Closed-walk bounds for the Γ-matrix Kitaev model on a bond-depleted checkerboard lattice, K = (1, 1)

Spins 3/2, each with five anticommuting Hermitian matrices Γ that square to 1, sit on an infinite checkerboard lattice with 1/3 of its bonds removed. Its 2D cell has two sites (A1, A2), and A1(0,1) is A1 shifted by (0,1) cells. Each cell's four bonds form two symmetry classes:
class 1, K₁ = 1: A1–A1(0,1), A2–A2(1,0) (making chains)
class 2, K₂ = 1: A1–A2, A1–A2(−1,1) (making chains)
A site uses a different Γ for each of its bonds in H = Σ K ΓᵢΓⱼ. Bound the ground-state energy per site, e, without assuming a flux sector.

Bounds are rounded outwards (lower ones down, upper ones up), and any percentage after “over” down. Gaps come from the printed bounds.

Kitaev's mapping turns H into free Majorana fermions with conserved bond signs uᵢⱼ = −uⱼᵢ = ±1. For the best signs, e = −⟨|ε|⟩/2, averaged over the eigenvalues ε of Mᵢⱼ = iKuᵢⱼ. Row sums show |ε| ≤ 4. The moments μₙ = ⟨εⁿ⟩ count closed walks, and odd loops cancel against their reverses. Let w₁, w₂, w₃ be the mean product of iu around these loops, from −1 (π flux) to 1:
w₁: A1–A1(0,1)–A2(0,1)–A2(−1,1), one square a cell
w₂: A1–A2–A1(1,−1)–A1(1,0)–A2(0,1)–A1(0,1), two hexagons a cell
w₃: A1–A2–A2(1,0)–A1(1,0)–A2(0,1)–A1(0,1), two hexagons a cell
With ΣK² = 4 at A1,
  μ₂ = 4
  μ₄ = 28 + 4w₁
  μ₆ = 232 + 72w₁ + 12w₂ + 12w₃
  μ₈ = 2096 + 1008w₁ + 288w₂ + 288w₃ + 160v
where −1 ≤ v ≤ 1 averages the 18 further loops a cell that 8 steps can trace.

Cauchy–Schwarz gives e ≥ −√μ₂/2 ≥ −1.0000. An even polynomial that touches t = |ε| from above at 3/2 and 3 uses more:
  8019 + 6075t² − 432t⁴ + 16t⁶ − 13122t = (2t − 3)²(t − 3)²(99 + 36t + 4t²) ≥ 0.
Averaging gives 13122⟨|ε|⟩ ≤ 23935 − 576w₁ + 192w₂ + 192w₃, which is at most 24895, at w₁ = −1, w₂ = 1 and w₃ = 1. So e ≥ −24895/26244 > −0.9486.

For a trial sector, take u = 1 along each bond as listed, but −1 on A2(0,1)–A2(1,1), A1(0,2)–A2(−1,3) and A1(0,3)–A2(−1,4), repeated by (2,2) and (1,−1). Then w₁ = −1/2, w₂ = 0 and w₃ = 1/2, and this sector has μ₄ = 26 and μ₆ = 202. Hölder's inequality gives e ≤ −√(μ₂³/μ₄)/2 ≤ −0.7844, and polynomials under |ε| of degree 8, 12 and 60 give −0.8594, −0.8822 and −0.9016. An uncertified band sum is −0.9022.

Any even polynomial above |ε| on [0, 4] bounds e from below once every loop is given its worst flux. A linear program picks one of each degree, and Sturm's theorem checks it. An entry keeps the bound of an earlier polynomial, of the same or a lower degree, where that is higher. The last two columns describe the uncertified optimum, and like the gap they use the loop relations.
degree | loop types | e ≥ | with loop relations | relative gap to −0.9016 | touches at t | w₁, w₂, w₃
2 | 0 | −1.0000 | −1.0000 | 11% | 2.0 | –
4 | 1 | −0.9701 | −0.9701 | 7.6% | 1.8, 4.0 | −1
6 | 3 | −0.9486 | −0.9253 | 2.6% | 1.2, 2.7 | −0.79, 1, −0.79
8 | 10 | −0.9486 | −0.9211 | 2.2% | 1.1, 2.6, 4.0 | −0.82, 0.09, 0.09
10 | 36 | −0.9486 | −0.9163 | 1.6% | 1.1, 2.5, 3.2 | −0.53, 0.53, −0.06
12 | 162 | −0.9486 | −0.9163 | 1.6% | 1.1, 2.5, 3.2 | −0.53, 0.16, 0.31
Loops of types 1 and 2 merge into one of type 3, whose sign is their product. That relation requires −w₁ + w₂ + w₃ ≤ 1. Without the relations, the optimum at degree 6 has w₁ = −1, w₂ = 1 and w₃ = 1, which makes the left side 3.

The best lower bound is the table's entry for degree 10 with loop relations, from a separate polynomial that isn't printed. So −0.9163 ≤ e ≤ −0.9016. At degree 12 with the loop relations, w₁ ≥ 0.23 would force e ≥ −0.9015, so over 38% of those squares have π flux. The 0.0147 between the bounds is too wide for this energy argument to fix the sign of w₁, w₂ or w₃.